Weighted clusters for the spin-1/2 ring-exchange model on the maple-leaf lattice, J = (1, 1, 1), K = 0.2

Spins 1/2 sit on the infinite maple-leaf lattice (3⁴.6). Its 2D cell has six sites (A1 to A6), and A4(0,−1) is A4 shifted by (0,−1) cells. Each cell's 15 bonds form three symmetry classes:
class 1, J₁ = 1: A1–A2, A1–A5, A2–A5, A3–A4, A3–A6, A4–A6 (making triangles)
class 2, J₂ = 1: A1–A4(0,−1), A2–A6, A3–A5(−1,0) (making dimers)
class 3, J₃ = 1: A1–A3(1,0), A1–A6(0,−1), A2–A3, A2–A4(0,−1), A4–A5(−1,0), A5–A6 (making hexagons)
H = Σ J Sᵢ·Sⱼ + K Σ R counts each bond once, with K = 0.2 and ħ = 1. Each cell has a term R on the rings A1–A2–A5–A3(1,0), A1–A2–A6–A5, A1–A4(0,−1)–A2–A5, A1–A4(0,−1)–A3(0,−1)–A6(0,−1), A2–A3–A4–A6 and A3–A5(−1,0)–A4–A6. It is the cyclic permutation of the four spins plus its inverse. Bound the ground-state energy per site, e.

Bounds are rounded outwards (lower ones down, upper ones up). Gaps and percentages come from the printed numbers.

Let c₁, c₂, c₃ be the means of ⟨S·S⟩ over each class and r that of ⟨R⟩ over the rings. Then e = c₁ + 0.5 c₂ + c₃ + 0.2 r. One bond has S·S = −3/4, 1/4 at total spin 0, 1, with levels −0.75, 0.25. R lies between −2 and 2. Term by term, e ≥ −(5/2) × 0.75 − 0.4 = −2.2750.

Any state bounds e from above. These repeat a unit along the given cell vectors, perhaps with commuting or disjoint gates on top, so that interval arithmetic can evaluate them on the infinite lattice.
optimized unit | repeated by | e ≤
24 unentangled spins | (2,0) (0,2) | −0.3296
one 16-site and one 8-site cluster | (2,0) (0,2) | −0.5148
one 16-site and one 8-site cluster joined by five 4-site gates | (2,0) (1,2) | −0.5417

For Anderson's cluster bound, spread one cell's total couplings, 6 for c₁, 3 for c₂, 6 for c₃ and 1.2 for r, over the matching terms in a cluster, to make an operator W. Averaged over its symmetry copies, ⟨W⟩ = 6e in the ground state, so e ≥ λ/6 for its lowest eigenvalue λ. The weights can be tuned, and other terms added with weights that cancel over equivalent places, since neither changes that average. These are five of 46 clusters tried with tuned weights, each the best trade-off of bound and simplicity in its size range, except II, picked as a weaker contrast:
I, A1 with its five neighbours: A1, A3(1,0), A5, A2, A4(0,−1), A6(0,−1)
II, a class-1 triangle with three of its six neighbours: A1, A2, A5, A6, A3(1,0), A4(0,−1)
III, a class-2 bond with its six neighbours: A1, A4(0,−1), A2, A6(0,−1), A5, A3(0,−1), A3(1,0), A5(−1,−1)
IV, A1 with its five neighbours and five further sites: A1, A3(1,0), A5, A2, A4(0,−1), A6(0,−1), A4(1,0), A6(1,0), A2(1,0), A3(0,−1), A6
V, A1 with its five neighbours and seven further sites: A1, A3(1,0), A5, A2, A4(0,−1), A6(0,−1), A4(1,0), A6(1,0), A2(1,0), A3(0,−1), A6, A3, A5(−1,−1)

The table has certified lower bounds on e, with the number of free weights in brackets. The gap is from a row's best bound to the best trial state's energy, relative to 0.5917, that state's depth below the infinite-temperature energy 0.05.
cluster | sites | bonds by class | equal weights | tuned weights | added pair terms | added four-site terms | gap | seconds
I | 6 | 4+2+3 | −0.9011 | −0.7922 (7) | −0.7916 (8) | −0.7912 (11) | 42% | <0.1
II | 6 | 3+3+3 | −0.9472 | none free | none free | none free | 69% | <0.1
III | 8 | 6+3+4 | −0.8254 | −0.6884 (5) | −0.6878 (6) | −0.6860 (9) | 24% | 0.2
IV | 11 | 9+4+6 | −0.7839 | −0.6672 (21) | −0.6643 (40) | not run | 21% | 1
V | 13 | 10+5+8 | −0.7358 | −0.6606 (26) | −0.6578 (61) | not run | 20% | 8
On V, tuned weights close 39% of the gap from −0.7358 and added pair terms 1.4%.

Number the sites of III from 1 to 8. Each row's terms share its weight evenly.
for | terms | equal weight | mean in a ground state of that W | tuned weight
c₁ | 1–3, 2–4 | 2 | 0.029 | 2.8
c₁ | 1–5, 2–6 | 2 | 0.158 | 2.22
c₁ | 3–5, 4–6 | 2 | −0.284 | 0.98
c₂ | 1–2 | 1 | −0.046 | 2.35
c₂ | 5–7, 6–8 | 2 | −0.547 | 0.65
c₃ | 1–4, 2–3 | 3 | −0.573 | 3.16
c₃ | 1–7, 2–8 | 3 | −0.276 | 2.84
r | 1–2–3–5, 1–2–6–4 | 0.6 | −1.085 | 0.69
r | 1–3–5–7, 6–8–2–4 | 0.6 | −0.699 | 0.51
Equal weights let c₁ be −0.284 on 3–5 but 0.158 on the equivalent 1–5. Tuning gives these two terms the weights 0.49 and 1.1, and both means become −0.065 in a mixture of the tuned W's lowest states. For total Sᶻ = 0, 1, 2, 3, 4, W's lowest levels are −4.1314, −4.1291, −4.1289, −1.8169, 6.1500. With these rounded weights, interval Cholesky factorization proves W ≥ −4.1314, so e ≥ −0.6886. The table's −0.6884 comes from a separate certificate, with the weights tuned to seven decimals.

That optimum still tells apart operators that the lattice makes equivalent. Added terms equalize the set below.
added terms | mean beforehand | weight
S·S on 1–6, 2–5 | 0.035 | 0.118
S·S on 3–7, 4–8 | −0.024 | −0.118
The nine earlier weights are now 2.648, 2.39, 0.962, 2.348, 0.652, 3.226, 2.774, 0.677, 0.523. With this rounding, W ≥ −4.1268, so e ≥ −0.6878, a gain of 0.0008.

The best lower bound is the table's entry for V with added pair terms, whose certificate isn't printed. So −0.6578 ≤ e ≤ −0.5417, which is 0.2121 to 0.3282 below the unentangled state's −0.3296. Diagonalizing 18 sites with periods (1,2) (1,−1) gives an uncertified −0.6118.
uncertified mean | optimum of cluster V | best trial state | difference × coefficient in e
c₁ | −0.0635 | −0.1313 | −0.0678
c₂ | −0.1111 | 0.0224 | 0.0668
c₃ | −0.3577 | −0.3173 | 0.0404
r | −0.9049 | −0.5222 | 0.0765
The last column adds up to 0.1159, which differs from cluster V's gap of 0.1161 owing to rounding.

Retuning cluster V, without added terms, at other values of K gives these bounds, beside its uncertified means:
K | e ≥ | c₁ | c₂ | c₃ | r
−0.4 | −0.7453 | −0.20 | −0.16 | −0.24 | 0.55
−0.2 | −0.6421 | −0.21 | −0.11 | −0.28 | 0.47
0 | −0.5730 | −0.17 | 0.002 | −0.40 | 0.12
0.4 | −0.8824 | −0.06 | −0.23 | −0.22 | −1.21
0.6 | −1.1307 | −0.08 | −0.24 | −0.17 | −1.27
1 | −1.6504 | −0.11 | −0.21 | −0.12 | −1.32
Used as a trial state at another K, the original ground state has energy e + (r)(K − 0.2), which can't be below that row's bound. Since e ≤ −0.5417, K = 1 gives r ≥ (−1.6504 + 0.5417)/0.8 ≥ −1.386 and K = 0 gives r ≤ (−0.5730 + 0.5417)/(−0.2) ≤ 0.157.